Cutting a seven-site cluster with nine bonds into fragments: lower bounds in the Hubbard model

The seven sites have one orbital each, and the nine bonds are 1–2–3–4–5, 1–5, 2–4, 2–5, 2–6 and 2–7. The Hamiltonian is H = −t Σ hᵢⱼ + U Σ nᵢ↑nᵢ↓, where hᵢⱼ = Σσ (c†ᵢσ cⱼσ + h.c.) hops along a bond. Here t = −1 and U = 2, so energies are in units of |t|.

We bound E₀, the lowest energy of this finite lattice model with seven electrons, using interacting pieces of at most four sites.

Bounds are rounded outwards (lower ones down, upper ones up, after a tiny safety margin that can shift even round values), unless marked “about”. Gaps and percentages come from the printed numbers.

From above, the best determinant found gives −5.403 and a Lanczos vector of spin 1/2 over 1225 determinants gives E₀ ≤ −5.839, with a hopping energy of −8.07. For a lower bound, put xᵢ = nᵢ − 1 and qᵢ = xᵢ²/2. Since Σxᵢ = 0, the on-site terms equal 2Σqᵢ, and any multiple μΣxᵢ can be subtracted. If H is cut into pieces, E₀ is at least the sum of their lowest eigenvalues, each taken over all electron numbers N and spins S (Anderson's bound).

Start with the bonds. Each term is shared equally among those of the nine pieces that contain it. Here μ = 0. Like pieces share a row.

piece | how many | N, S | energy ≥
h₁₂ + q₁ + (1/3)q₂ | 2 | 2, 0 | −1.6943
h₁₅ + q₁ + (2/3)q₅ | 2 | 2, 0 | −1.6263
h₂₄ + (1/3)q₂ + (2/3)q₄ | 2 | 2, 0 | −1.7656
h₂₆ + (1/3)q₂ + 2q₆ | 2 | 2, 0 | −1.5001
h₄₅ + (2/3)(q₄ + q₅) | 1 | 2, 0 | −1.6943

So E₀ ≥ −2×1.6943 − 2×1.6263 − 2×1.7656 − 2×1.5001 − 1.6943 = −14.8669. The pieces' ground states disagree: ⟨q₂⟩ is 0.180 in {2, 6} but 0.219 in {2, 5} (the symmetry-averaged trial state has 0.206). Moving a little of a term to the piece where it contributes the higher energy raises the sum.

The next table tunes the shares, then adds a free-electron piece that spans the whole graph (its minimum is −Σ|one-electron levels|), and then lets overlapping pieces trade terms Sᵢ·Sⱼ, xᵢxⱼ and longer hops that cancel in the sum. Each entry has its own tuned μ. A linking piece is a bond that those rings miss, with its neighbours if that makes at most six.

pieces | how many | sites in each | equal | tuned | free piece | trades | gap/hopping energy | seconds
bonds | 9 | 2 | −14.867 | −14.838 | −7.686 | −7.686 | 23% | 0.3
connected triples | 17 | 3 | −9.960 | −8.009 | −6.940 | −6.682 | 10% | 1.3
triangles with linking pieces | 5 | 2–3 | −9.303 | −9.173 | −7.173 | −7.172 | 17% | 0.4
connected sets of four | 21 | 4 | −8.564 | −6.514 | −6.316 | −6.183 | 4.3% | 3.6
fused triangles (joined in pairs where they share a bond) with linking pieces | 4 | 2–4 | −8.104 | −7.830 | −6.483 | −6.458 | 7.7% | 0.3

For the connected sets of four, the three steps remove 75%, 7% and 5% of the equal shares' gap. Without the free piece, the tuned bonds and triangles with linking pieces do worse than simply dropping U, which gives about −8.60.

Here is a whole certificate on the connected sets of four, with the shares from the column “free piece” rounded. Here μ = −0.31. 15 pieces are left with no terms. Copies are images under the symmetries of H. A piece's slack is its mean in the symmetry-averaged trial state less its bound.

piece | copies | N, S | energy ≥ | slack
−0.01x₆ | 2 | 2, 0 | −0.011 | 0.012
0.56h₁₂ + h₁₅ + 0.24h₂₄ + 0.51h₂₅ + 0.5h₄₅ + 2.03q₁ + 0.52q₂ + 0.07q₄ + 1.93q₅ + 0.32x₁ + 0.22x₂ − 0.02x₄ + 0.33x₅ | 2 | 4, 0 | −1.824 | 0.096
0.1h₁₂ + 0.25(h₂₆ + h₂₇) − 0.03q₁ + 0.48q₂ + q₆ + q₇ − 0.01(x₁ + x₂) + 0.16(x₆ + x₇) | 2 | 5, 1/2 | −0.421 | 0.105
0.34(h₁₂ + h₂₃) + 0.25(h₂₄ + h₂₅) + 0.5(h₂₆ + h₂₇) − 0.11x₂ | 1 | free | −1.854 | 0.100

So E₀ ≥ −2×0.011 − 2×1.824 − 2×0.421 − 1.854 = −6.366. The slacks of all copies add up to 0.526, which is this certificate's gap up to rounding, and 40% of that lies in the piece on {1, 2, 6, 7} and its image. The best entry in the table of all the cuts gives −6.183 ≤ E₀ ≤ −5.839.